Density-matrix bounds for HMgO as the Mg–H bond stretches, (7e, 8o)

The model geometry is linear, with these bond lengths in Å: Mg–O 1.88; Mg–H 1.69. From there Mg–H is set to r = 1.4, 1.69, 2, 2.5, 2.9, 3.4 and 4.2 Å, the pieces moving rigidly. At each point H is the Coulomb Hamiltonian of 7 electrons in the 8 natural orbitals of a ²B₂ CASSCF/def2-SVP solution, with 7 inner orbitals (5 a₁, 1 b₁, 1 b₂) kept full. This finite model is defined by its integrals in double precision, and its lower bounds say nothing about the continuum.

Orbitals at 1.69 Å (C2v labels; main atomic weights; outer means beyond the valence shells):
1 (a₁): σ(Mg–O); O 2p 71%, Mg 3s 15%
2 (b₁): O 2pπ
3 (a₁): σ(Mg–H); H 1s 66%, Mg 3s 15%
4 (b₂): O 2pπ
5 (a₁): σ*(Mg–H); Mg 3s 55%, H 1s 25%, non-valence 10%
6 (b₁): outer O pπ
7 (a₁): partly outer σ
8 (b₂): outer O pπ

E(r) is H's lowest doublet eigenvalue, in millihartree (mEh) from −274.874 hartree. The correlation energy will mean its depth below Φ, the high-spin determinant of these orbitals with most weight in that state. How do the lower bounds hold up along this path, and what do they prove about its shape?

Energy bounds are rounded outwards (lower ones down, upper ones up). The gaps and percentages that follow come from the printed numbers.

⟨H⟩ is linear in the one- and two-electron density matrices (the moments), so its minimum under conditions that every state obeys is a lower bound, here certified in interval arithmetic. The minimizing moments are called the optimum. With annihilators a, occupations n = a†a and their total N, ⟨B†B⟩ ≥ 0 for any linear combination B of monomials aa (D), a†a† (Q) or a†a (G). For aaa (T1) or a†aa (T2), the three-electron terms cancel in ⟨B†B + BB†⟩ ≥ 0. With S_z = S = 1/2, the sum rules are ⟨X(N↑ − 4)⟩ = ⟨X(N↓ − 3)⟩ = ⟨XS₊⟩ = 0 for X = 1 or a†a.

Full CI gives the trial state Ψ (²B₂), which is numerically exact, so the gaps below are the lower bounds' own slack.
r | natural occupations | weight of Φ | correlation energy | E ≤
1.4 Å | 1.98 1.98 1.97 0.99 0.03 0.02 0.02 0.01 | 0.96 | 84.2 | −61.748
1.69 Å | 1.98 1.98 1.97 0.99 0.04 0.02 0.02 0.01 | 0.95 | 86.1 | −86.286
2 Å | 1.98 1.98 1.95 0.99 0.06 0.02 0.02 0.01 | 0.94 | 90.5 | −77.507
2.5 Å | 1.98 1.97 1.88 0.99 0.13 0.02 0.02 0.01 | 0.91 | 103 | −45.589
2.9 Å | 1.98 1.97 1.77 0.99 0.23 0.02 0.02 0.01 | 0.86 | 117 | −22.603
3.4 Å | 1.98 1.97 1.57 0.99 0.43 0.02 0.02 0.01 | 0.76 | 144 | −4.095
4.2 Å | 1.98 1.98 1.24 0.99 0.76 0.02 0.02 0.01 | 0.57 | 191 | 6.386
At 4.2 Å, Φ is a poor reference. It may lie well above the Hartree–Fock determinant, which would make the relative gaps there look smaller.

Lower bounds, with each gap as a share of the correlation energy:
r | DQ | DQG | DQG+T1 | DQG+T1+T2
1.4 Å | −769 (840%) | −68.85 (8.4%) | −64.89 (3.7%) | −61.942 (0.23%)
1.69 Å | −850 (887%) | −93.68 (8.6%) | −89.80 (4.1%) | −86.484 (0.23%)
2 Å | −929 (941%) | −85.32 (8.6%) | −81.60 (4.5%) | −77.711 (0.23%)
2.5 Å | −999 (926%) | −54.32 (8.5%) | −50.91 (5.2%) | −45.803 (0.21%)
2.9 Å | −1014 (847%) | −32.31 (8.3%) | −29.07 (5.5%) | −22.831 (0.19%)
3.4 Å | −1010 (699%) | −14.94 (7.5%) | −11.89 (5.4%) | −4.353 (0.18%)
4.2 Å | −989 (521%) | −6.90 (7.0%) | −4.21 (5.5%) | 6.014 (0.19%)
mean seconds | 0.5 | 0.9 | 1.7 | 13

Next is the DQG optimum, uncertified. An eigenvalue is the least value of a condition's mean square over B with coefficients of norm 1 (– if above −10⁻⁵). At every point another doublet is so close that the optimum may resemble a mixture of states.
r | DQG gap | largest difference from Ψ's occupations | T1 eigenvalue | T2 eigenvalue | gap closed by T1
1.4 Å | 7.102 | 0.38 | −0.0077 | −0.011 | 56%
1.69 Å | 7.394 | 0.38 | −0.0082 | −0.012 | 52%
2 Å | 7.813 | 0.38 | −0.0087 | −0.013 | 48%
2.5 Å | 8.731 | 0.39 | −0.0099 | −0.014 | 39%
2.9 Å | 9.707 | 0.39 | −0.0077 | −0.014 | 33%
3.4 Å | 10.845 | 0.39 | −0.0075 | −0.013 | 28%
4.2 Å | 13.286 | 0.40 | −0.0076 | −0.013 | 20%

At 1.69 Å, Ψ has the leading weights |22210000⟩ 0.955, |22012000⟩ 0.011, |20210200⟩ 0.0051 (digits are occupations of that point's natural orbitals, in order). The DQG optimum violates T1, for example on orbitals 2, 4 [O 2pπ] and 6 [outer O pπ]. Take B₁ = a₆↓a₆↑a₄↓ and B₂ = a₄↓a₂↓a₂↑ (braces are anticommutators).
rounded mean of | Ψ | DQG
{B₁†, B₁} = n₄↓n₆↑n₆↓ + (1−n₄↓)(1−n₆↑)(1−n₆↓) = 1 − n₄↓ − n₆↑ − n₆↓ + n₄↓n₆↑ + n₄↓n₆↓ + n₆↑n₆↓ | 0.981 | 0.610
{B₂†, B₂} = n₂↑n₂↓n₄↓ + (1−n₂↑)(1−n₂↓)(1−n₄↓) | 0.006 | 0.000
{B₁†, B₂} = [n₄↓ + (1−n₄↓)]a†₆↑a†₆↓a₂↓a₂↑ = a†₆↑a†₆↓a₂↓a₂↑ | −0.073 | −0.055
In the last column B₂ has a mean square of about zero, which by Cauchy–Schwarz leaves no room for such a cross term. For B = B₁ + 7B₂, ⟨B†B + BB†⟩ = 0.610 + 49×0.000 − 14×0.055 = −0.160, against 0.253 in Ψ. Alone, this 2×2 block gives E ≥ −93.53, closing 2.0% of the gap.

That optimum also violates T2, for example on orbitals 2, 4 [O 2pπ] and 6 [outer O pπ]. Take B₁ = a†₂↑a₆↓a₄↓ and B₂ = a†₆↑a₄↓a₂↓.
rounded mean of | Ψ | DQG
{B₁†, B₁} = (1−n₂↑)n₄↓n₆↓ + n₂↑(1−n₄↓)(1−n₆↓) = n₂↑ − n₂↑n₄↓ − n₂↑n₆↓ + n₄↓n₆↓ | 0.981 | 0.609
{B₂†, B₂} = n₂↓n₄↓(1−n₆↑) + (1−n₂↓)(1−n₄↓)n₆↑ | 0.006 | 0.001
{B₁†, B₂} = [n₄↓ + (1−n₄↓)]a†₆↑a†₆↓a₂↓a₂↑ = a†₆↑a†₆↓a₂↓a₂↑ | −0.073 | −0.055
In the last column the cross term's size exceeds the Cauchy–Schwarz limit √(0.609×0.001) = 0.025. For B = B₁ + 8B₂, ⟨B†B + BB†⟩ = 0.609 + 64×0.001 − 16×0.055 = −0.207, against 0.197 in Ψ. Alone, this 2×2 block gives E ≥ −93.53, closing 2.0% of the gap.

At 4.2 Å, where the DQG gap is largest in mEh, Ψ has the leading weights |22210000⟩ 0.570, |22012000⟩ 0.334, |22111000⟩ 0.067. The DQG optimum violates T1, for example on orbitals 4 [O 2pπ] and 8 [outer O pπ]. For B = a₈↑a₄↓a₄↑, {B†, B} = n₄↑n₄↓n₈↑ + (1−n₄↑)(1−n₄↓)(1−n₈↑) = 1 − n₄↑ − n₄↓ − n₈↑ + n₄↑n₄↓ + n₄↑n₈↑ + n₄↓n₈↑ has the mean 0.001 in Ψ, but −0.003 in that optimum. Alone, this inequality gives E ≥ −6.82, closing 0.6% of the gap.

That optimum also violates T2, for example on orbitals 1 [σ on O], 3 [σ(Mg–H)] and 7 [partly outer O pσ]. For B = a†₃↑a₇↓a₁↓, {B†, B} = n₁↓(1−n₃↑)n₇↓ + (1−n₁↓)n₃↑(1−n₇↓) = n₃↑ − n₁↓n₃↑ + n₁↓n₇↓ − n₃↑n₇↓ has the mean 0.002 in Ψ, but −0.002 in that optimum. Alone, this inequality gains next to nothing.

One point's lower bound and another's upper bound enclose E(4.2 Å) − E(1.69 Å), which the trial energies put at 92.672.
conditions | at least | at most | width over that
DQG | −6.90 − (−86.286) = 79.386 | 6.386 − (−93.68) = 100.066 | 22%
DQG+T1 | −4.21 − (−86.286) = 82.076 | 6.386 − (−89.80) = 96.186 | 15%
DQG+T1+T2 | 6.014 − (−86.286) = 92.3 | 6.386 − (−86.484) = 92.87 | 0.62%
DQG proves that 1.69 Å is the lowest of these points in this orbital space, whereas DQ cannot rule out 1.4 Å, 2 Å, 2.5 Å, 2.9 Å, 3.4 Å or 4.2 Å.